Foreseeing from small pieces where a 2-RDM bound needs help: 8 electrons in 7 orbitals of the anion [NH-]CN with its N1–C bond stretched to 1.55 Å

The anion CH₅N₂⁻ (SMILES [NH-]CN, with its heavy atoms numbered from the left), with its N1–C bond stretched from 1.35 to 1.55 Å. Bond lengths in Å: N1–H4 1.04; C–H6 1.10. We keep 8 electrons in 7 localized RHF/def2-SVP orbitals, and freeze the other 18. Filled in the mean field: 1 = σ(N1–H4), 2 = σ(C–H6), 3 = σ(N1–C), 4 = p(N1). Empty: 5 = σ*(N1–C), 6 = σ*(C–H6), 7 = σ*(N1–H4).

H = Σ h_pq E_pq + ½ Σ (pq|rs)(E_pq E_rs − δ_qr E_ps), where E_pq = a_p†a_q + b_p†b_q, and a and b annihilate up and down electrons. Our bounds are for this finite model, defined by these rounded integrals, with h_pq = h_qp, (pq|rs) = (qp|rs) = (rs|pq) and all others zero. Repulsion integrals under 15 were replaced by their mean field. All energies are in millihartree.
h11 = −3441, h22 = −2874, h33 = −3726, h44 = −3097, h55 = −2939, h66 = −2072, h77 = −2545, h12 = 24, h13 = −218, h14 = 2, h15 = −106, h16 = 5, h17 = −540, h23 = −134, h24 = 5, h25 = 90, h26 = −324, h27 = −18, h34 = −7, h35 = −268, h36 = −58, h37 = −58, h56 = 32, h57 = −44, h67 = 19
(11|11) = 728, (11|22) = 217, (11|33) = 434, (11|44) = 506, (11|55) = 453, (11|66) = 231, (11|77) = 663, (22|22) = 698, (22|33) = 386, (22|44) = 262, (22|55) = 389, (22|66) = 631, (22|77) = 220, (33|33) = 699, (33|44) = 496, (33|55) = 644, (33|66) = 410, (33|77) = 436, (44|44) = 586, (44|55) = 509, (44|66) = 270, (44|77) = 505, (55|55) = 650, (55|66) = 411, (55|77) = 463, (66|66) = 625, (66|77) = 230, (77|77) = 660
(13|13) = 20, (14|14) = 40, (15|15) = 22, (17|17) = 168, (25|25) = 16, (26|26) = 153, (34|34) = 38, (35|35) = 169, (36|36) = 19, (37|37) = 18, (45|45) = 25, (47|47) = 24, (56|56) = 21, (57|57) = 24
(11|13) = 23, (11|16) = 31, (11|17) = 40, (11|26) = 33, (11|35) = 114, (11|37) = 29, (22|15) = 19, (22|16) = −18, (22|17) = 32, (22|23) = 15, (22|27) = 18, (22|35) = −88, (22|36) = 29, (22|56) = −17, (33|13) = 28, (33|15) = 34, (33|17) = 103, (33|23) = 18, (33|25) = −26, (33|26) = 92, (33|35) = 15, (44|13) = 18, (44|17) = 126, (44|25) = −19, (44|26) = 37, (44|35) = 120, (55|13) = 20, (55|15) = 24, (55|17) = 124, (55|25) = −22, (55|26) = 94, (55|35) = 40, (66|15) = 20, (66|16) = −17, (66|17) = 32, (66|27) = 16, (66|35) = −98, (66|36) = 20, (77|13) = 15, (77|16) = 28, (77|17) = 44, (77|25) = −15, (77|26) = 31, (77|35) = 125, (77|37) = 19
(13|15) = 18, (13|57) = 16, (14|34) = 17, (14|47) = 24, (15|57) = 20, (17|35) = 57, (25|56) = 15, (26|35) = −40, (34|45) = 22, (36|56) = −18, (37|57) = 18

We want to raise a lower bound on the energy E of the lowest singlet. In a large molecule, trying every condition would be too slow. Can small pieces of it, as in the method of increments, tell us which to add? The variational 2-RDM (two-electron reduced density matrix) lower bound, or bootstrap, is a semidefinite program. Its unknowns are the one- and two-body moments (expectation values), and it minimizes ⟨H⟩ under conditions that the true state meets. The moments that it finds, the minimizer, need not be those of any state. They can be taken real, and averaged over spin rotations. We start with the sum rules ⟨N⟩ = 8, ⟨E_pq N⟩ = 8⟨E_pq⟩ and ⟨S²⟩ = 0, and with ⟨O†O⟩ ≥ 0 for every O that removes two electrons (the P condition), adds two (Q) or moves one (G). At each step we try several further conditions, and keep the cheapest that gains at least three quarters as much as the best.

For orbital 1, say, α1 = a1†a1, β1 = b1†b1, α1′ = 1 − α1, n1 = E11, m1 = 2 − n1, S1 is its spin, and z1, s1 and d1 project on zero, single and double occupation. A configuration lists the number of electrons in each orbital. The upper bound comes from a trial state, here the lowest singlet eigenvector, at −14612.383. Its main configurations, with their weights rounded down, are 2222000 96.9%, 2202200 0.93%, 0222002 0.81%, 2022020 0.78%, 1212101 0.22%, 2112110 0.11%. Numbers are computed in floating point unless they are called proved. Proved bounds are rounded outwards. Unproved energies and gains can be off by 1 in their last digit, as we round them so that they add up. Working uses the printed numbers, an expectation value given without working uses the unrounded moments, and a 0 may be a small number rounded.

We group each empty orbital with the filled one with which it has the largest exchange integral (pq|pq), which gives {1,7}, {2,6}, {3,5} and {4}. A piece is a few of these groups, with the other orbitals frozen at their mean-field occupations. P, Q and G are exact for two electrons or two holes, so the error starts with pairs of groups. We compare them with the lowest singlet of each such piece that has two to four empty orbitals.
piece | filled orbitals | largest integral that excites both | gap
{1,2,6,7} | σ(N1–H4) and σ(C–H6) | none | 0.120
{1,3,5,7} | σ(N1–H4) and σ(N1–C) | (17|35) = 57 | 0.739
{2,3,5,6} | σ(C–H6) and σ(N1–C) | (26|35) = −40 | 0.616
If these errors simply added, the whole bound's would be 1.475.

Step 1. P, Q and G give −14614.561, which leaves a gap of 2.178. We show a few of the moments, rounded, in units of 10⁻⁴. We mostly pick ones that differ a lot from the trial state's, or that a test below depends on.
moment | meaning | trial state | minimizer
m1m2 | holes in σ(N1–H4) times holes in σ(C–H6) | 4 | 170
m2n6 | holes in σ(C–H6) times electrons in σ*(C–H6) | 333 | 353
m2n7 | holes in σ(C–H6) times electrons in σ*(N1–H4) | 4 | 175
n6n7 | electrons in σ*(C–H6) times electrons in σ*(N1–H4) | 4 | 164
E32² | a pair from σ(C–H6) to σ(N1–C) | 27 | 84
E71² | a pair from σ(N1–H4) to σ*(N1–H4) | −1817 | −1856
E71E53 | electrons from σ(N1–H4) to σ*(N1–H4) and from σ(N1–C) to σ*(N1–C) | −941 | −1011
Against the trial state, the minimizer changes the terms of H that move no electrons by +3.27. Among the others, it saves most on moving two electrons from σ(N1–H4) and σ(N1–C) to σ*(N1–C) and σ*(N1–H4) (−0.80), then a pair from σ(N1–H4) to σ*(N1–H4) (−0.66), then a pair from σ(N1–C) to σ*(C–H6) (−0.63).
With K = n5 + n6 + n7 electrons excited, ⟨K(K − 1)⟩/⟨K⟩ would be 1 for double excitations alone. It is 1.04 in the trial state and 2.08 in the minimizer, whose excitations come in larger bunches.

To find the numbered tests, we scan thousands of simple inequalities at the minimizer, and pick a few that it breaks, favouring short ones with a large estimated gain.

Erdahl's T1 condition is ⟨O†O + OO†⟩ ≥ 0 for any sum O of products of three annihilators. The three-body terms cancel.
(1) This tests the amplitude for moving a pair from σ(C–H6) to σ(N1–C) with the T1 operators u = a2b2a6 and v = a3b3a6, writing (u,v) for ⟨u†v + vu†⟩.
(u,u) = ⟨α2β2α6 + α2′β2′α6′⟩ = ⟨α6 + α2′β2′ − α2′α6 − β2′α6⟩ = 93 + 85 − 90 − 86 = 2
(v,v) = ⟨α3β3α6 + α3′β3′α6′⟩ = ⟨α6 + α3′β3′ − α3′α6 − β3′α6⟩ = 93 + 107 − 28 − 29 = 143
(u,v) = ⟨a3†b3†b2a2⟩ = 42
For O = 5u − v, (O,O) = 25(2) + 143 − 10(42) = −227, which is impossible. The trial state gives 67.

T2 is like T1, but for products of a creator followed by two annihilators. Braces limit O to some orbitals. Doublet or quartet limits O to that spin. We can ask that a few orbitals have a positive reduced density matrix, with only the electron numbers and spins that the other orbitals can complete. Its higher moments are new unknowns, shared with any other condition on those orbitals.
A condition's cost is its number of Lagrange multipliers: one for an equation or inequality, and r(r + 1)/2 for each spin block with r rows, which makes 3724 for P, Q and G. Its gain is the rise in the bound when we add it and solve again. Its gain in its piece is defined in the same way, for the piece made of its own orbitals, with the conditions kept so far that lie there.
condition | cost | gain in its piece | gain
T1 on {1,2,6,7} | 220 | 0.061 | 0.084
T1 on {1,3,5,7} | 220 | 0.655 | 0.231
T1 on {2,3,5,6} | 220 | 0.587 | 0.466
quartet T2 on {1,2,6,7} | 300 | 0.061 | 0.119
density matrix of {1,3,5,7} | 902 | 0.739 | 0.789
density matrix of {2,3,5,6} | 902 | 0.616 | 0.701
We keep the density matrix of {1,3,5,7}, and the gap falls to 1.389.

Step 2. The unit is now 10⁻⁵.
moment | meaning | trial state | minimizer
z4 | p(N1) empty | 69 | 87
m2n7 | holes in σ(C–H6) times electrons in σ*(N1–H4) | 38 | 1998
n6n7 | electrons in σ*(C–H6) times electrons in σ*(N1–H4) | 36 | 2053
E63² | a pair from σ(N1–C) to σ*(C–H6) | −1602 | −4957
E65² | a pair from σ*(N1–C) to σ*(C–H6) | 295 | 900
⟨K(K − 1)⟩/⟨K⟩ is 1.88, against 1.04 in the trial state.

The negative eigenvalues of the whole T1 matrix, over spin orbitals, add up to −5351 in those units, with most weight on products of the orbitals 126 (8%), 357 (6%), 356 (6%) and 236 (6%). Those of T2 add up to −28255, led by 6†26 (4%), 5†26 (3%), 1†27 (3%) and 7†16 (3%).

(2) The spin of σ(C–H6) can couple to p(N1) only while that holds one electron, and S2·S4 is −¾ in a singlet and ¼ in a triplet. So S2·S4 ≤ ¼ s4.
⟨¼ s4 − S2·S4⟩ = ¼(3) − 7 = −6.25, which is impossible. The trial state gives 0.1.

(3) This tests the amplitude for moving a pair from σ*(N1–C) to σ*(C–H6) with the T1 operators u = a2a6b6 and v = a2a5b5.
(u,u) = ⟨α2α6β6 + α2′α6′β6′⟩ = ⟨α2′ − α2′α6 − α2′β6 + α6β6⟩ = 915 − 904 − 864 + 880 = 27
(v,v) = ⟨α2α5β5 + α2′α5′β5′⟩ = ⟨α2′ − α2′α5 − α2′β5 + α5β5⟩ = 915 − 165 − 169 + 1103 = 1684
(u,v) = ⟨a6†b6†b5a5⟩ = 450
For O = 5u − v, (O,O) = 25(27) + 1684 − 10(450) = −2141, which is impossible. The trial state gives 884.

condition | cost | gain in its piece | gain
T1 on {1,2,6,7} | 220 | 0.061 | 0.067
T1 on {2,3,5,6} | 220 | 0.587 | 0.467
quartet T2 on {1,3,5,7} | 300 | 0.000 | 0.000
T1 on {2,3,4,5,6} | 875 | 0.571 | 0.517
density matrix of {1,2,6,7} | 902 | 0.120 | 0.260
density matrix of {2,3,5,6} | 902 | 0.616 | 0.656
quartet T2 on {2,3,4,5,6} | 1275 | 0.612 | 0.531
We keep T1 on {2,3,4,5,6}, and the gap falls to 0.872.

Step 3. The unit is now 10⁻⁴.
moment | meaning | trial state | minimizer
d6 | σ*(C–H6) doubly occupied | 82 | 84
m1n6 | holes in σ(N1–H4) times electrons in σ*(C–H6) | 4 | 189
n6n7 | electrons in σ*(C–H6) times electrons in σ*(N1–H4) | 4 | 189
S6·S7 | spin correlation of σ*(C–H6) and σ*(N1–H4) | 0 | 10
E71E53 | electrons from σ(N1–H4) to σ*(N1–H4) and from σ(N1–C) to σ*(N1–C) | −941 | −984
⟨K(K − 1)⟩/⟨K⟩ is 1.73, against 1.04 in the trial state.

(4) W = S2·S6 − S6·S7 vanishes unless σ*(C–H6) has an unpaired electron. If only orbital 2 has one too, W ≥ −¾, and if only 7 has, W ≥ −¼. If both have, W is 0 in the quartet and ±½√3 in the doublets. So, rounding down, W ≥ −⅞ s6.
⟨⅞ s6 + S2·S6 − S6·S7⟩ = ⅞(12) + (−9) − 10 = −8.5, which is impossible. The trial state gives 1.5.

T2′ extends T2 by letting each of its two squares add its own single annihilators, on any of the same orbitals, to O.
From here on, if no candidate gains much, we also try T2′ on one or two pieces of three groups, which we pick by an estimate on the whole molecule.
condition | cost | gain in its piece | gain
T1 on {1,2,6,7} | 220 | 0.061 | 0.095
T1 on {1,2,4,6,7} | 875 | 0.063 | 0.119
density matrix of {2,3,5,6} | 902 | 0.616 | 0.141
quartet T2 on {1,3,4,5,7} | 1275 | 0.002 | 0.021
T2′ on {2,3,5,6} | 2928 | 0.616 | 0.062
The last addition has raised the gain of T1 on {1,2,6,7} from 0.067 to 0.095. We keep T1 on {1,2,4,6,7}, and the gap falls to 0.753.

Step 4. The unit is now 10⁻⁵.
moment | meaning | trial state | minimizer
m1n6 | holes in σ(N1–H4) times electrons in σ*(C–H6) | 37 | 1495
m3n5 | holes in σ(N1–C) times electrons in σ*(N1–C) | 4211 | 4353
n6n7 | electrons in σ*(C–H6) times electrons in σ*(N1–H4) | 36 | 1602
E52n7 | an electron from σ(C–H6) to σ*(N1–C), times electrons in σ*(N1–H4) | 34 | 453
E71E53 | electrons from σ(N1–H4) to σ*(N1–H4) and from σ(N1–C) to σ*(N1–C) | −9409 | −9809
Against the trial state, the minimizer changes the terms of H that move no electrons by +1.72. Among the others, it saves most on moving two electrons from σ(N1–H4) and σ(N1–C) to σ*(N1–C) and σ*(N1–H4) (−0.46), then a pair from σ(N1–H4) to σ*(N1–H4) (−0.32), then a pair from σ(N1–C) to σ*(N1–C) (−0.31).
⟨K(K − 1)⟩/⟨K⟩ is 1.62, against 1.04 in the trial state.

The negative eigenvalues of T1 add up to −2267, led by 357 (14%), 126 (14%), 236 (7%) and 137 (6%). Those of T2 add up to −11881, led by 6†26 (5%), 7†17 (5%), 7†26 (4%) and 1†17 (3%).

(5) This tests the amplitude for moving an electron from σ(C–H6) to σ*(N1–C) with the T1 operators u = a3a5b7 and v = a2a3b7.
(u,u) = ⟨α3α5β7 + α3′α5′β7′⟩ = ⟨α3′ − α3′α5 − α3′β7 + α5β7⟩ = 1191 − 1173 − 109 + 98 = 7
(v,v) = ⟨α2α3β7 + α2′α3′β7′⟩ = ⟨β7 + α2′α3′ − α2′β7 − α3′β7⟩ = 1029 + 69 − 374 − 109 = 615
(u,v) = ⟨a5†a2α3′ − a5†a2β7⟩ = −10 − 116 = −126
For O = 7u + v, (O,O) = 49(7) + 615 + 14(−126) = −806, which is impossible. The trial state gives 1414.

condition | cost | gain in its piece | gain
T1 on {1,2,6,7} | 220 | 0.061 | 0.000
density matrix of {2,3,5,6} | 902 | 0.616 | 0.123
quartet T2 on {1,2,4,6,7} | 1275 | 0.001 | 0.036
quartet T2 on {1,3,4,5,7} | 1275 | 0.002 | 0.032
quartet T2 on {2,3,4,5,6} | 1275 | 0.042 | 0.061
The last addition has cut the gain of T1 on {1,2,6,7} from 0.095 to 0.000. We keep the density matrix of {2,3,5,6}, and the gap falls to 0.630.

Step 5.
moment | meaning | trial state | minimizer
m1n7 | holes in σ(N1–H4) times electrons in σ*(N1–H4) | 3589 | 3663
m2n7 | holes in σ(C–H6) times electrons in σ*(N1–H4) | 38 | 1617
m4n7 | holes in p(N1) times electrons in σ*(N1–H4) | 112 | 229
n6n7 | electrons in σ*(C–H6) times electrons in σ*(N1–H4) | 36 | 1698
E71E53 | electrons from σ(N1–H4) to σ*(N1–H4) and from σ(N1–C) to σ*(N1–C) | −9409 | −9738
⟨K(K − 1)⟩/⟨K⟩ is 1.60, against 1.04 in the trial state.

(6) This tests the amplitude for moving an electron from σ(N1–H4) to σ(N1–C) with the T1 operators u = a1a4a7 and v = a3a4a7.
(u,u) = ⟨α1α4α7 + α1′α4′α7′⟩ = ⟨α7 + α1′α4′ − α1′α7 − α4′α7⟩ = 2
(v,v) = ⟨α3α4α7 + α3′α4′α7′⟩ = ⟨α7 + α3′α4′ − α3′α7 − α4′α7⟩ = 893
(u,v) = ⟨−a3†a1α4′ + a3†a1α7⟩ = 73
For O = 15u − v, (O,O) = 225(2) + 893 − 30(73) = −847, which is impossible. The trial state gives 1256.

condition | cost | gain in its piece | gain
T1 on {1,3,5,7} | 220 | 0.000 | 0.000
quartet T2 on {2,3,4,5,6} | 1275 | 0.000 | 0.028
T2′ on {1,2,6,7} | 2928 | 0.120 | 0.060
T2′ on {2,3,5,6} | 2928 | 0.000 | 0.000
quartet T2 on {1,2,3,5,6,7} | 4095 | 0.181 | 0.125
T2′ on {1,3,4,5,7} | 10455 | 0.007 | 0.146
We keep quartet T2 on {1,2,3,5,6,7}, and the gap falls to 0.505.

Step 6. The unit is now 10⁻⁴.
moment | meaning | trial state | minimizer
m1n6 | holes in σ(N1–H4) times electrons in σ*(C–H6) | 4 | 151
m1n7 | holes in σ(N1–H4) times electrons in σ*(N1–H4) | 359 | 365
m4n7 | holes in p(N1) times electrons in σ*(N1–H4) | 11 | 19
n6n7 | electrons in σ*(C–H6) times electrons in σ*(N1–H4) | 4 | 154
E71E53 | electrons from σ(N1–H4) to σ*(N1–H4) and from σ(N1–C) to σ*(N1–C) | −941 | −968
⟨K(K − 1)⟩/⟨K⟩ is 1.55, against 1.04 in the trial state.

The negative eigenvalues of T1 add up to −30, led by 147 (15%), 355 (13%), 335 (8%) and 356 (8%). Those of T2 add up to −453, led by 6†26 (11%), 7†17 (10%), 1†17 (7%) and 2†26 (6%).

(7) This tests the amplitude for moving an electron from σ(N1–H4) to σ(N1–C) with the T1 operators u = a1a4a7, v = a3a4a7 and w = a1a4a5.
(u,u) = ⟨α1α4α7 + α1′α4′α7′⟩ = ⟨α7 + α1′α4′ − α1′α7 − α4′α7⟩ = 0.3
(v,v) = ⟨α3α4α7 + α3′α4′α7′⟩ = ⟨α7 + α3′α4′ − α3′α7 − α4′α7⟩ = 89.7
(w,w) = ⟨α1α4α5 + α1′α4′α5′⟩ = ⟨α5 + α1′α4′ − α1′α5 − α4′α5⟩ = 110.2
(u,v) = ⟨−a3†a1α4′ + a3†a1α7⟩ = 6.8
(u,w) = ⟨a7†a5 − a7†a5α1′ − a7†a5α4′⟩ = −0.9
(v,w) = ⟨a3†a7†a5a1⟩ = −46.9
For O = 20u − 2v − w, (O,O) = 400(0.3) + 4(89.7) + 110.2 − 80(6.8) − 40(−0.9) + 4(−46.9) ≈ −107, which is impossible. The trial state gives 213.

condition | cost | gain in its piece | gain
density matrix of {1,2,6,7} | 902 | 0.120 | 0.093
quartet T2 on {1,3,4,5,7} | 1275 | 0.002 | 0.018
T2′ on {2,3,5,6} | 2928 | 0.000 | 0.000
T2′ on {1,3,4,5,7} | 10455 | 0.007 | 0.114
T2′ on {2,3,4,5,6} | 10455 | 0.002 | 0.033
We keep the density matrix of {1,2,6,7}, and the gap falls to 0.412.

At four of the six steps, a condition with the largest gain in its piece also gained most in the whole. But at one of those steps it shared that largest gain with one that did worse in the whole. These six additions cost 8551. Leaving out each addition in turn would lose 0.161, 0.001, 0.000, 0.051, 0.101 and 0.093. So T1 on {1,2,4,6,7} could now be dropped. For comparison, P, Q and G would leave 0.606 with all of T1 at a cost of 6958, or 0.044 with all of T2′ at a cost of 74781.

For the conditions that we kept, the Lagrange multipliers write H as a constant plus terms with nonnegative expectation values (a sum-of-squares certificate, too long to print). Rounding them and the trial state, checking in exact arithmetic and rounding the result outwards proves −14612.797 ≤ E ≤ −14612.383.
Evaluating the certificate in the trial state shows where the remaining gap is, rounded so as to add up: 0.018 in P, 0.031 in Q, 0.185 in G, 0.040 in the density matrix of {1,3,5,7}, 0.004 in T1 on {2,3,4,5,6}, 0.026 in the density matrix of {2,3,5,6}, 0.092 in quartet T2 on {1,2,3,5,6,7} and 0.016 in the density matrix of {1,2,6,7}. The other condition has under 0.001.